NH₃⁹⁺ as an irregular planar cluster: a lower bound from the local energy, built term by term

An electron moves around these fixed nuclei, with positions (x, y, z) in bohr:
  1: charge 7 at (0, 0, 0)
  2: charge 1 at (−0.22, −0.2, 0)
  3: charge 1 at (0.08, −0.29, 0)
  4: charge 1 at (0.34, −0.16, 0)
E is the ground-state energy. In atomic units, without the constant repulsion between the nuclei, H = −∇²/2 + V, where V is the sum over the nuclei of −(charge)/(distance from the nucleus). Write Δ for ∇².
A variational calculation with many Gaussians gives E ≈ −33.725 (computed). The task is to prove a lower bound without a basis set.

Terms that are alike share a coefficient, and are written as sums:
  Σ is over all the nuclei
  Σ_A is over nucleus 1
  Σ_B is over nucleus 2
  Σ_C is over nucleus 3
  Σ_D is over nucleus 4
  Σ_K is over the pair (1, 2), 0.30 apart
  Σ_L is over the pair (1, 3), 0.30 apart
  Σ_M is over the pair (2, 3), 0.31 apart
  Σ_N is over the pair (3, 4), 0.29 apart
  Σ_O is over the pair (1, 4), 0.38 apart
  Σ_T is over the triple (1, 2, 3)
  Σ_U is over the triple (1, 3, 4)
Inside a sum, a, b and d are the electron's distances from the first, second and third nucleus. So |∇a| = 1 and Δa = 2/a, and c = ∇a·∇b is the cosine of the angle between the directions to the two nuclei. Also r² = x² + y² + z².

The local energy of φ = exp(−S) is
  W = Hφ/φ = V + ΔS/2 − |∇S|²/2.
For any state ψ, integration by parts gives ⟨ψ|H − W|ψ⟩ = ∫|∇ψ − ψ∇φ/φ|²/2 ≥ 0, so E ≥ inf W (Barta's inequality). Here S must be finite inside the region. It may have cusps, but no kink across a surface, which would add a delta function to W. W is concave in the coefficients of S, so optimizing them is a convex problem with one constraint for each configuration, and only a few constraints are active. Adding a multiple of f to S changes W at the rate Δf/2 − ∇S·∇f. It can raise the best bound by at most its coefficient times the sum of these rates, weighted by the active constraints' Lagrange multipliers. Limits are for ε → 0⁺. Where W diverges, the constraint is that its leading coefficient is not negative, and the rates are those of that coefficient. The rates use the printed coefficients. Multipliers and optimized values are only computed. The multipliers add up to 1, apart from those where W diverges, and negligible ones are left out. “Proved” means that W ≥ the bound was verified for all configurations by interval arithmetic on boxes, with 1/r as a coordinate far away, and with each pole bounded through its coefficient. Proved bounds are rounded down, and the gaps and their percentages come from the bounds and E as printed.

Start with S = α Σ_A(a) + β Σ_B(a) + γ Σ_C(a) + δ Σ_D(a), a product of orbitals on all the nuclei. W's poles at the nuclei must not be negative, so α ≥ 7, β ≥ 1, γ ≥ 1 and δ ≥ 1. But far away all the ∇a are parallel, so |∇S|² tends to at least 100, and the best bound is only −50. S needs each cusp only near its own nucleus.

Each new term comes from a scan of simple ones, with additive constants sized from the variational calculation. Every candidate in turn is added, with all the coefficients roughly optimized, and one is picked by how close its bound comes to the computed E, with a penalty for a long formula. The other candidates shown are sampled afterwards, favouring those that gain, but leaving out any that beat it or nearly tie. Pairs of the candidates shown are tried too, though some may be skipped. A pair is kept only if it looks clearly better than those tried that include the term picked and have no tiny coefficient. The search also tries dropping a term that it added earlier, or changing any additive constant in it. These tries are reported only when they are adopted.

Round 1. About 380 candidates are tried for a term ηf, including these:
  f = x²/√(0.1 + r²), Δf = −7x²/((0.1 + r²)√(0.1 + r²)) + 3r²x²/((0.1 + r²)²√(0.1 + r²)) + 2/√(0.1 + r²).
  f = ln(10 Σ_A(exp(−4a)) + Σ_B(exp(−4a)) + Σ_C(exp(−4a)) + Σ_D(exp(−4a))).
  f = Σ_U(ln(a + b + d)).
  f = ln(Σ(a)), for which, with m for the sum, ∇m = Σ((1)∇a), Δm = Σ(2/a) and Δf = Δm/m − |∇m|²/m².
  f = ln(Σ(exp(−4a))), for which, with m for the sum, ∇m = Σ((−4 exp(−4a))∇a), Δm = Σ((16 − 8/a) exp(−4a)) and Δf = Δm/m − |∇m|²/m².
  f = ln(0.03 Σ_A(exp(−4a)) + Σ_B(exp(−4a)) + Σ_C(exp(−4a)) + Σ_D(exp(−4a))).
With all the coefficients optimized again:
  f | best η | bound
  x²/√(0.1 + r²) | no gain (meaning under about 1% of what is left to gain)
  ln(10 Σ_A(exp(−4a)) + Σ_B(exp(−4a)) + Σ_C(exp(−4a)) + Σ_D(exp(−4a))) | −1.0 | −34.3
  Σ_U(ln(a + b + d)) | 0.38 | −46.7
  ln(Σ(a)) | 0.50 | −46.2
  ln(Σ(exp(−4a))) | −0.55 | −35.2
  ln(0.03 Σ_A(exp(−4a)) + Σ_B(exp(−4a)) + Σ_C(exp(−4a)) + Σ_D(exp(−4a))) | −0.61 | −37.9
Keep ln(10 Σ_A(exp(−4a)) + Σ_B(exp(−4a)) + Σ_C(exp(−4a)) + Σ_D(exp(−4a))), so that S = α Σ_A(a) + β Σ_B(a) + γ Σ_C(a) + δ Σ_D(a) + η ln(10 Σ_A(exp(−4a)) + Σ_B(exp(−4a)) + Σ_C(exp(−4a)) + Σ_D(exp(−4a))).
With η = −1.04, δ = 0.02, γ = 0.15, β = 0.07 and α = 3.25, E ≥ −34.28 is proved, which leaves a gap of 0.56 to the computed E.
At the optimum, the active constraints are:
  (1) (−0.06, −0.17, 0.13), 0.21 from nucleus 2: multiplier 0.502
  (2) (0.048, 0.087, 0), 0.099 from nucleus 1: multiplier 0.48
  (3) (0.1, −0.36, 0), 0.073 from nucleus 3: multiplier 0.01
  (4) (−0.1, −0.26, 0), 0.13 from nucleus 2: multiplier 0.008

Round 2. About 370 candidates are tried for a term ζf, including these:
  f = Σ_L(ab/(0.5 + a + b)), Δf = Σ_L(2a/(b(0.5 + a + b)) + 2b/(a(0.5 + a + b)) + 2c/(0.5 + a + b) − 2a(2 + c)/(0.5 + a + b)² − 2b(2 + c)/(0.5 + a + b)² + 4ab(1 + c)/(0.5 + a + b)³).
  f = ln(Σ_A(exp(−8a)) + Σ_B(exp(−8a)) + 30 Σ_C(exp(−8a)) + Σ_D(exp(−8a))).
  f = Σ_O(ln(0.03 + ab)), Δf = Σ_O(2a/(b(0.03 + ab)) + 2b/(a(0.03 + ab)) + 2c/(0.03 + ab) − a²/(0.03 + ab)² − b²/(0.03 + ab)² − 2abc/(0.03 + ab)²).
  f = Σ_L(ln(a + b)), Δf = Σ_L(2/(a(a + b)) + 2/(b(a + b)) − 2(1 + c)/(a + b)²).
  f = Σ_T(ln(a + b + d)).
  f = ln(Σ_A(exp(−8a)) + 0.5 Σ_B(exp(−8a)) + Σ_C(exp(−8a)) + Σ_D(exp(−8a))).
  f = Σ_K(1/(a + b)), Δf = Σ_K(−2/(a(a + b)²) − 2/(b(a + b)²) + 4(1 + c)/(a + b)³).
With all the coefficients optimized again:
  f | rates at (1), (2), (3), (4) | weighted sum | best ζ | bound
  Σ_L(ab/(0.5 + a + b)) | −0.15, 0.75, 2.3, 0.30 | 0.31 | 0.50 | −34.22
  ln(Σ_A(exp(−8a)) + Σ_B(exp(−8a)) + 30 Σ_C(exp(−8a)) + Σ_D(exp(−8a))) | −20, 20, −50, −26 | −1.1 | −0.010 | −34.26
  Σ_O(ln(0.03 + ab)) | −16, 0.22, −14, −16 | −8.2 | −0.013 | −34.19
  Σ_L(ln(a + b)) | −3.3, −10, −6.1, −3.3 | −6.5 | −0.043 | −34.02
  Σ_T(ln(a + b + d)) | 4.1, −12, −6.3, 11 | −3.7 | −0.026 | −34.21
  ln(Σ_A(exp(−8a)) + 0.5 Σ_B(exp(−8a)) + Σ_C(exp(−8a)) + Σ_D(exp(−8a))) | 11, −8.5, −32, 1.2 | 1.1 | 0.021 | −34.25
  Σ_K(1/(a + b)) | 16, 42, 21, 7.8 | 28 | 0.0063 | −34.17
Keep Σ_L(ln(a + b)), so that S = α Σ_A(a) + β Σ_B(a) + γ Σ_C(a) + δ Σ_D(a) + η ln(10 Σ_A(exp(−4a)) + Σ_B(exp(−4a)) + Σ_C(exp(−4a)) + Σ_D(exp(−4a))) + ζ Σ_L(ln(a + b)).
With ζ = −0.044, η = −1.07, δ = 0.006, γ = 0.276, β = 0.048 and α = 3.23, E ≥ −34.03 is proved, which leaves a gap of 0.31.
At the optimum, the active constraints are:
  (1) (0.06, 0.11, 0), 0.13 from nucleus 1: multiplier 0.5
  (2) (0.03, −0.13, 0), 0.13 from nucleus 1: multiplier 0.23
  (3) (−0.17, 0.03, 0), 0.17 from nucleus 1: multiplier 0.21
  (4) (−0.25, −0.23, 0), 0.042 from nucleus 2: multiplier 0.04
  (5) (−0.11, −0.09, 0.14), 0.20 from nucleus 1: multiplier 0.02

Round 3. About 360 candidates are tried for a term κf, including these:
  f = Σ_N(a/(0.2 + b)), Δf = Σ_N(2/(a(0.2 + b)) − 2a/(b(0.2 + b)²) − 2c/(0.2 + b)² + 2a/(0.2 + b)³).
  f = Σ_L((a − b)²), Δf = Σ_L(12 − 4a/b − 4b/a − 4c).
  f = Σ_O(ab/(0.05 + a + b)), Δf = Σ_O(2a/(b(0.05 + a + b)) + 2b/(a(0.05 + a + b)) + 2c/(0.05 + a + b) − 2a(2 + c)/(0.05 + a + b)² − 2b(2 + c)/(0.05 + a + b)² + 4ab(1 + c)/(0.05 + a + b)³).
  f = Σ_L(1/(a + b)), Δf = Σ_L(−2/(a(a + b)²) − 2/(b(a + b)²) + 4(1 + c)/(a + b)³).
  f = Σ_B(√(0.1 + a²)), Δf = Σ_B(3/√(0.1 + a²) − a²/((0.1 + a²)√(0.1 + a²))).
  f = Σ_A(ln(0.5 + a)), Δf = Σ_A(2/(a(0.5 + a)) − 1/(0.5 + a)²).
  f = Σ_N((a − b)²), Δf = Σ_N(12 − 4a/b − 4b/a − 4c).
With all the coefficients optimized again:
  f | rates at (1), (2), (3), (4), (5) | weighted sum | best κ | bound
  Σ_N(a/(0.2 + b)) | −7.4, 20, −1.1, −0.74, 1.3 | 0.67 | 0.030 | −34.008
  Σ_L((a − b)²) | −2.19, 4.73, −0.357, 0.771, 1.72 | −0.017 | no gain
  Σ_O(ab/(0.05 + a + b)) | −0.62, −0.27, −1.5, −2.6, −1.6 | −0.82 | −0.11 | −33.951
  Σ_L(1/(a + b)) | 38.5, −148, 32.2, 24.5, 27.7 | −6.5 | −0.021 | −33.922
  Σ_B(√(0.1 + a²)) | −3.52, 3.32, 3.17, 3.68, 3.49 | −0.11 | no gain
  Σ_A(ln(0.5 + a)) | −0.54, 0.88, −3.3, −6.1, −3.8 | −1.1 | −0.085 | −33.942
  Σ_N((a − b)²) | 0.44, −0.76, −0.28, −1.3, −0.57 | −0.077 | no gain
Keep Σ_L(1/(a + b)), so that S = α Σ_A(a) + β Σ_B(a) + γ Σ_C(a) + δ Σ_D(a) + η ln(10 Σ_A(exp(−4a)) + Σ_B(exp(−4a)) + Σ_C(exp(−4a)) + Σ_D(exp(−4a))) + ζ Σ_L(ln(a + b)) + κ Σ_L(1/(a + b)).
With κ = −0.02, ζ = −0.15, η = −1.07, δ = 0, γ = 0.429, β = 0.048 and α = 3.354, E ≥ −33.926 is proved, which leaves a gap of 0.20.
At the optimum, the active constraints are:
  (1) (0.056, −0.086, 0.07), 0.12 from nucleus 1: multiplier 0.35
  (2) (−0.21, 0.1, 0), 0.23 from nucleus 1: multiplier 0.35
  (3) (0.035, 0.078, 0), 0.085 from nucleus 1: multiplier 0.21
  (4) (−0.26, −0.24, 0), 0.057 from nucleus 2: multiplier 0.07
  (5) (0.04, 0.13, 0), 0.14 from nucleus 1: multiplier 0.02

Round 4. About 360 candidates are tried for a term νf, including these:
  f = Σ_K(a/(0.5 + b)), Δf = Σ_K(2/(a(0.5 + b)) − 2a/(b(0.5 + b)²) − 2c/(0.5 + b)² + 2a/(0.5 + b)³).
  f = x/(0.03 + r²), Δf = 8r²x/(0.03 + r²)³ − 10x/(0.03 + r²)².
  f = x²/√(0.1 + r²).
  f = 1/Σ(a), for which, with m for the sum, ∇m = Σ((1)∇a), Δm = Σ(2/a) and Δf = 2|∇m|²/m³ − Δm/m².
  f = Σ_A(a²/(0.5 + a)), Δf = Σ_A(6/(0.5 + a) − 6a/(0.5 + a)² + 2a²/(0.5 + a)³).
With all the coefficients optimized again:
  f | rates at (1), (2), (3), (4), (5) | weighted sum | best ν | bound
  Σ_K(a/(0.5 + b)) | 1.5, −4.2, 4.2, −21, −0.45 | −1.5 | −0.079 | −33.861
  x/(0.03 + r²) | −120, 46, −150, −0.75, −66 | −59 | −0.00045 | −33.907
  x²/√(0.1 + r²) | 1.7, −5.4, 2.3, −4.3, 2.3 | −1.1 | no gain
  1/Σ(a) | −15.2, 8.25, 8.18, 6.22, 9.89 | −0.082 | no gain
  Σ_A(a²/(0.5 + a)) | 1.6, −1.1, 2.4, −2.7, 0.88 | 0.51 | 0.11 | −33.885
Keep Σ_K(a/(0.5 + b)), so that S = α Σ_A(a) + β Σ_B(a) + γ Σ_C(a) + δ Σ_D(a) + η ln(10 Σ_A(exp(−4a)) + Σ_B(exp(−4a)) + Σ_C(exp(−4a)) + Σ_D(exp(−4a))) + ζ Σ_L(ln(a + b)) + κ Σ_L(1/(a + b)) + ν Σ_K(a/(0.5 + b)).
With ν = −0.08, κ = −0.016, ζ = −0.13, η = −0.98, δ = 0.007, γ = 0.414, β = 0.044 and α = 3.747, E ≥ −33.866 is proved, which leaves a gap of 0.14.
At the optimum, the active constraints are:
  (1) (0.19, 0.14, 0), 0.24 from nucleus 1: multiplier 0.472
  (2) (−0.04, −0.14, 0), 0.15 from nucleus 1: multiplier 0.3
  (3) (−0.02, 0.06, 0), 0.063 from nucleus 1: multiplier 0.18
  (4) (−0.29, −0.26, 0), 0.092 from nucleus 2: multiplier 0.04
  (5) (0.1, −0.32, 0), 0.036 from nucleus 3: multiplier 0.008

Round 5. About 360 candidates are tried for a term τf, including these:
  f = ln(Σ_A(exp(−15a)) + Σ_B(exp(−15a)) + Σ_C(exp(−15a)) + 1.5 Σ_D(exp(−15a))).
  f = Σ_C(√(0.1 + a²)), Δf = Σ_C(3/√(0.1 + a²) − a²/((0.1 + a²)√(0.1 + a²))).
  f = ln(0.7 Σ_A(exp(−15a)) + Σ_B(exp(−15a)) + Σ_C(exp(−15a)) + Σ_D(exp(−15a))).
  f = Σ_L(a/(0.5 + b)), Δf = Σ_L(2/(a(0.5 + b)) − 2a/(b(0.5 + b)²) − 2c/(0.5 + b)² + 2a/(0.5 + b)³).
  f = x/√(0.1 + r²), Δf = 3r²x/((0.1 + r²)²√(0.1 + r²)) − 5x/((0.1 + r²)√(0.1 + r²)).
  f = Σ_D(ln(0.01 + a²)), Δf = Σ_D(6/(0.01 + a²) − 4a²/(0.01 + a²)²).
  f = ln(Σ_A(exp(−8a)) + 30 Σ_B(exp(−8a)) + Σ_C(exp(−8a)) + Σ_D(exp(−8a))).
With all the coefficients optimized again:
  f | rates at (1), (2), (3), (4), (5) | weighted sum | best τ | bound
  ln(Σ_A(exp(−15a)) + Σ_B(exp(−15a)) + Σ_C(exp(−15a)) + 1.5 Σ_D(exp(−15a))) | 67, 37, −120, −45, −290 | 17 | 0.0025 | −33.824
  Σ_C(√(0.1 + a²)) | −2.8, 5.5, −3.1, −1.8, 3.9 | −0.27 | −0.047 | −33.855
  ln(0.7 Σ_A(exp(−15a)) + Σ_B(exp(−15a)) + Σ_C(exp(−15a)) + Σ_D(exp(−15a))) | 67, 31, −110, −45, −290 | 17 | 0.0022 | −33.831
  Σ_L(a/(0.5 + b)) | −3.0, −0.041, 8.8, −4.6, −33 | −0.29 | −0.017 | −33.859
  x/√(0.1 + r²) | −15, 6.7, 8.2, 8.8, −4.5 | −3.3 | −0.0046 | −33.850
  Σ_D(ln(0.01 + a²)) | −0.19, −0.54, −20, −18, 1.9 | −4.6 | −0.0035 | −33.846
  ln(Σ_A(exp(−8a)) + 30 Σ_B(exp(−8a)) + Σ_C(exp(−8a)) + Σ_D(exp(−8a))) | 39.4, −60.9, 0.113, −25.4, −28.2 | −0.89 | −0.0044 | −33.858
Keep ln(Σ_A(exp(−15a)) + Σ_B(exp(−15a)) + Σ_C(exp(−15a)) + 1.5 Σ_D(exp(−15a))), so that S = α Σ_A(a) + β Σ_B(a) + γ Σ_C(a) + δ Σ_D(a) + η ln(10 Σ_A(exp(−4a)) + Σ_B(exp(−4a)) + Σ_C(exp(−4a)) + Σ_D(exp(−4a))) + ζ Σ_L(ln(a + b)) + κ Σ_L(1/(a + b)) + ν Σ_K(a/(0.5 + b)) + τ ln(Σ_A(exp(−15a)) + Σ_B(exp(−15a)) + Σ_C(exp(−15a)) + 1.5 Σ_D(exp(−15a))).
With τ = 0.0025, ν = −0.08, κ = −0.017, ζ = −0.133, η = −1.03, δ = 0, γ = 0.405, β = 0.0384 and α = 3.604, E ≥ −33.827 is proved, which leaves a gap of 0.10.
At the optimum, the active constraints with the largest multipliers are:
  (1) (−0.008, −0.093, 0.067), 0.11 from nucleus 1: multiplier 0.32
  (2) (0.29, 0.09, 0), 0.25 from nucleus 4: multiplier 0.2
  (3) (0.13, 0.17, 0), 0.21 from nucleus 1: multiplier 0.19
  (4) (−0.03, 0.07, 0), 0.076 from nucleus 1: multiplier 0.18

Round 6. About 330 candidates are tried for a term ξf, including these:
  f = Σ_M(1/(a + b)), Δf = Σ_M(−2/(a(a + b)²) − 2/(b(a + b)²) + 4(1 + c)/(a + b)³).
  f = ln(0.03 Σ_A(exp(−6a)) + Σ_B(exp(−6a)) + Σ_C(exp(−6a)) + Σ_D(exp(−6a))).
  f = Σ_N(a/(0.5 + b)), Δf = Σ_N(2/(a(0.5 + b)) − 2a/(b(0.5 + b)²) − 2c/(0.5 + b)² + 2a/(0.5 + b)³).
  f = Σ_T(abd/(a + b + d)²).
  f = z²/(0.1 + r²), Δf = 2/(0.1 + r²) − 14z²/(0.1 + r²)² + 8r²z²/(0.1 + r²)³.
With all the coefficients optimized again:
  f | best ξ | bound
  Σ_M(1/(a + b)) | no gain
  ln(0.03 Σ_A(exp(−6a)) + Σ_B(exp(−6a)) + Σ_C(exp(−6a)) + Σ_D(exp(−6a))) | −0.0029 | −33.822
  Σ_N(a/(0.5 + b)) | −0.0093 | −33.821
  Σ_T(abd/(a + b + d)²) | −0.10 | −33.819
  z²/(0.1 + r²) | 0.0041 | −33.807
Keep z²/(0.1 + r²), so that S = α Σ_A(a) + β Σ_B(a) + γ Σ_C(a) + δ Σ_D(a) + η ln(10 Σ_A(exp(−4a)) + Σ_B(exp(−4a)) + Σ_C(exp(−4a)) + Σ_D(exp(−4a))) + ζ Σ_L(ln(a + b)) + κ Σ_L(1/(a + b)) + ν Σ_K(a/(0.5 + b)) + τ ln(Σ_A(exp(−15a)) + Σ_B(exp(−15a)) + Σ_C(exp(−15a)) + 1.5 Σ_D(exp(−15a))) + ξz²/(0.1 + r²).
With ξ = 0.004, τ = 0.002, ν = −0.09, κ = −0.014, ζ = −0.12, η = −1.011, δ = −0.001, γ = 0.399, β = 0.035 and α = 3.662, E ≥ −33.81 is proved, which leaves a gap of 0.085.

In all, S = 3.662 Σ_A(a) + 0.035 Σ_B(a) + 0.399 Σ_C(a) − 0.001 Σ_D(a) − 1.011 ln(10 Σ_A(exp(−4a)) + Σ_B(exp(−4a)) + Σ_C(exp(−4a)) + Σ_D(exp(−4a))) − 0.12 Σ_L(ln(a + b)) − 0.014 Σ_L(1/(a + b)) − 0.09 Σ_K(a/(0.5 + b)) + 0.002 ln(Σ_A(exp(−15a)) + Σ_B(exp(−15a)) + Σ_C(exp(−15a)) + 1.5 Σ_D(exp(−15a))) + 0.004z²/(0.1 + r²)
gives E ≥ −33.81. The gap is 0.25% of the binding energy, −E.